The ³O terms of g¹² with Coulomb repulsion in a trap: a test of Hund's first rule by pair counting

Twelve electrons occupy the 18 states of one l = 4 shell, without spin–orbit coupling. With n_λ the number of pairs of orbital angular momentum λ,
H = 100 n₀ + 37 n₁ + 25 n₂ − 2 n₃ − 5 n₄ − 21 n₅ − 14 n₆ − 21 n₇ + 26 n₈,
scaled and rounded from Coulomb repulsion between nodeless oscillator orbitals, less its monopole part. Bound E, the lowest of the 13 ³O terms, and compare it with the term that Hund's rules pick.

Bounds are rounded outwards (lower ones down, upper ones up), and the certificate's collected terms down. Gaps and percentages come from the printed numbers.

Hund's term ⁷M occurs once and contains the determinant with m = 4, …, −4 up and m = 4, 3, 2 down. That has n₀ = 1/3, n₁ = 4, n₂ = 5/3, n₃ = 28/3, n₄ = 3, n₅ = 599/39, n₆ = 13/3, n₇ = 290/13 and n₈ = 17/3, so E(⁷M) = −515.

Minimizing ⟨H⟩ over mean n_λ ≥ 0, under conditions that every state obeys, bounds E from below. Of the 66 pairs, spin 1 makes Y = n₁ + n₃ + n₅ + n₇ = S(S + 1)/2 + 3·12·10/8 = 46 triplets. L = 11 fixes X = 2 n₁ + 6 n₂ + 12 n₃ + 20 n₄ + 30 n₅ + 42 n₆ + 56 n₇ + 72 n₈ at 132 + 12·10·20 = 2532. So E ≥ −1246.0, at n₅ = 34, n₆ = 20 and n₇ = 12. The squares of the charge and spin multipoles of rank k ≤ 8 can't be negative: G_k = 12 + 2 Σ R_k n_λ ≥ 0 and G′_k = 36 + 2 (Σ_(λ odd) − 3 Σ_(λ even)) R_k n_λ ≥ 0, with the 6j symbol R_k = 9(−1)^λ{4 4 λ; 4 4 k}. The six holes form pairs too. In a channel of w = 2λ + 1 (singlet) or 3(2λ + 1) (triplet) states, reordering the operators counts h_λ = n_λ + w(1 − 2·12/18) ≥ 0 of them, so n₀ ≥ 1/3, n₁ ≥ 3, n₂ ≥ 5/3, n₃ ≥ 7, n₄ ≥ 3, n₅ ≥ 11, n₆ ≥ 13/3, n₇ ≥ 15 and n₈ ≥ 17/3. With v particles unpaired (the seniority), the quasi-spin Casimir gives n₀ = (12 − v)(8 − v)/36. The levels divide into 2 with v = 4 and 11 with v = 6, so n₀ ≤ 8/9.

Each step imposes the violated condition that raises the bound most. Only the closest runners-up are named, and bounds come from the unrounded minima.
1. G₂ = 12 + (1540 n₀ + 1309 n₁ + 883 n₂ + 334 n₃ − 230 n₄ − 665 n₅ − 791 n₆ − 392 n₇ + 784 n₈)/770 is −44.0 there. Imposing G₂ ≥ 0 gives E ≥ −709.6, at n₂ = 337/49, n₃ ≈ 7.90, n₄ = 643/49 and n₇ ≈ 38.10. In its place, n₈ ≥ 17/3 would give −1019.4, n₁ ≥ 3 would give −1072.0 and G′₆ (which was −19) would give −1106.8.
2. G₄ = 12 + (2002 n₀ + 1001 n₁ − 299 n₂ − 949 n₃ − 467 n₄ + 581 n₅ + 721 n₆ − 784 n₇ + 196 n₈)/1001 is −33.5 there. Imposing G₄ ≥ 0 gives E ≥ −538.0, at n₂ ≈ 14.07, n₅ ≈ 19.10, n₆ = 146/75, n₇ ≈ 26.90 and n₈ ≈ 3.98. In its place, n₅ ≥ 11 would give −621.4, n₈ ≥ 17/3 would give −644.1 and G′₇ (which was −14) would give −663.3.
3. Imposing n₀ ≥ 1/3 gives E ≥ −523.2, at n₀ = 1/3, n₂ = 609/44, n₅ = 961/52, n₆ = 11/5, n₇ ≈ 27.52 and n₈ ≈ 3.63. In its place, G₆ (which was −21) would give −526.7.
4. G₆ = 12 + (2860 n₀ − 143 n₁ − 1469 n₂ + 442 n₃ + 1030 n₄ − 1205 n₅ + 601 n₆ − 152 n₇ + 16 n₈)/1430 is −19.1 there. Imposing G₆ ≥ 0 gives E ≥ −512.8, at n₀ = 1/3, n₂ ≈ 5.07, n₃ ≈ 11.69, n₅ ≈ 14.59, n₆ ≈ 7.71, n₇ ≈ 19.71 and n₈ ≈ 6.88. In its place, G′₂ (which was −48) would give −513.1.
5. Imposing n₁ ≥ 3 gives E ≥ −509.4, at n₀ = 1/3, n₁ = 3, n₂ ≈ 6.98, n₃ ≈ 6.60, n₅ ≈ 10.05, n₆ ≈ 9.51, n₇ ≈ 26.34 and n₈ ≈ 3.17. In its place, n₄ ≥ 3 would give −511.3.
6. Imposing n₈ ≥ 17/3 gives E ≥ −505.6, at n₀ = 1/3, n₁ = 3, n₂ ≈ 4.26, n₃ ≈ 3.43, n₄ ≈ 7.85, n₅ ≈ 15.43, n₆ ≈ 1.89, n₇ ≈ 24.14 and n₈ = 17/3. In its place, G₃ (which was −14) would give −506.0.
7. Imposing n₃ ≥ 7 gives E ≥ −504.4, at n₀ = 1/3, n₁ = 3, n₂ = 265/86, n₃ = 7, n₄ ≈ 5.54, n₅ ≈ 12.97, n₆ ≈ 5.38, n₇ ≈ 23.03 and n₈ = 17/3. In its place, n₆ ≥ 13/3 would give −504.7.
Now all 25 hold. For a certificate, subtract the conditions with rounded multipliers, collect terms, and give all 66 pairs the lowest coefficient:
H ≥ H − 20.05 G₂ − 4.967 G₄ − 46.4 h₀ − 4.146 h₁ − 1.977 h₈ − 0.3422 h₃ + 9.742 (Y − 46) + 0.01295 (X − 2532)
≥ −739.623 + 3.566 n₀ + 3.569 n₁ + 3.568 n₂ + 3.567 n₃ + 3.565 n₄ + 3.563 n₅ + 3.563 n₆ + 3.564 n₇ + 3.568 n₈
≥ −739.623 + 66·3.563 ≥ −504.5. The unrounded certificate, which isn't printed, proves the stronger −504.4.

The best ³O vector in 43 determinants, with n_λ ≈ 0.43, 3.38, 2.32, 7.90, 4.47, 13.50, 6.22, 21.22, 6.56, gives E ≤ −457.9. Its excess of 46.6 over −504.5 comes from the certificate's terms (multiplier times value in the unrounded state), led by 20.05·1.18 for G₂ (51%), 4.967·2.94 for G₄ (31%), 46.4·0.0951 for h₀ (9%), 1.977·0.897 for h₈ (4%) and 4.146·0.376 for h₁ (3%). The other 2% is rounding and smaller terms. The linear program (5 ms) leaves a gap of 81% of 57.1, that vector's distance to ⁷M. For O cubic in the fermion operators, O†O + OO† ≥ 0 has no three-body part. These T1 and T2 conditions (0.1 s) raise the bound to −481.0 (gap 40%).
So 34.0 ≤ E − E(⁷M) ≤ 57.1, with the lower bound from the run with T1 and T2, whose own certificate isn't printed. The ³O terms obey Hund's first rule, as is proved from step 4 on.

Lower and upper bounds on the lowest term of each of these types, measured from ⁷M:
term | how many | linear program | + T1, T2 | at most
³K | 26 | 11.9 | 34.0 | 64.6
³L | 20 | 11.6 | 31.7 | 65.9
³M | 20 | 11.2 | 31.9 | 64.1
³N | 14 | 10.9 | 32.6 | 72.3
³O | 13 | 10.6 | 34.0 | 57.1
³Q | 8 | 10.7 | 35.7 | 58.7
³R | 7 | 11.1 | 37.7 | 56.5
³T | 3 | 11.4 | 40.3 | 68.5
³U | 3 | 11.7 | 44.2 | 65.2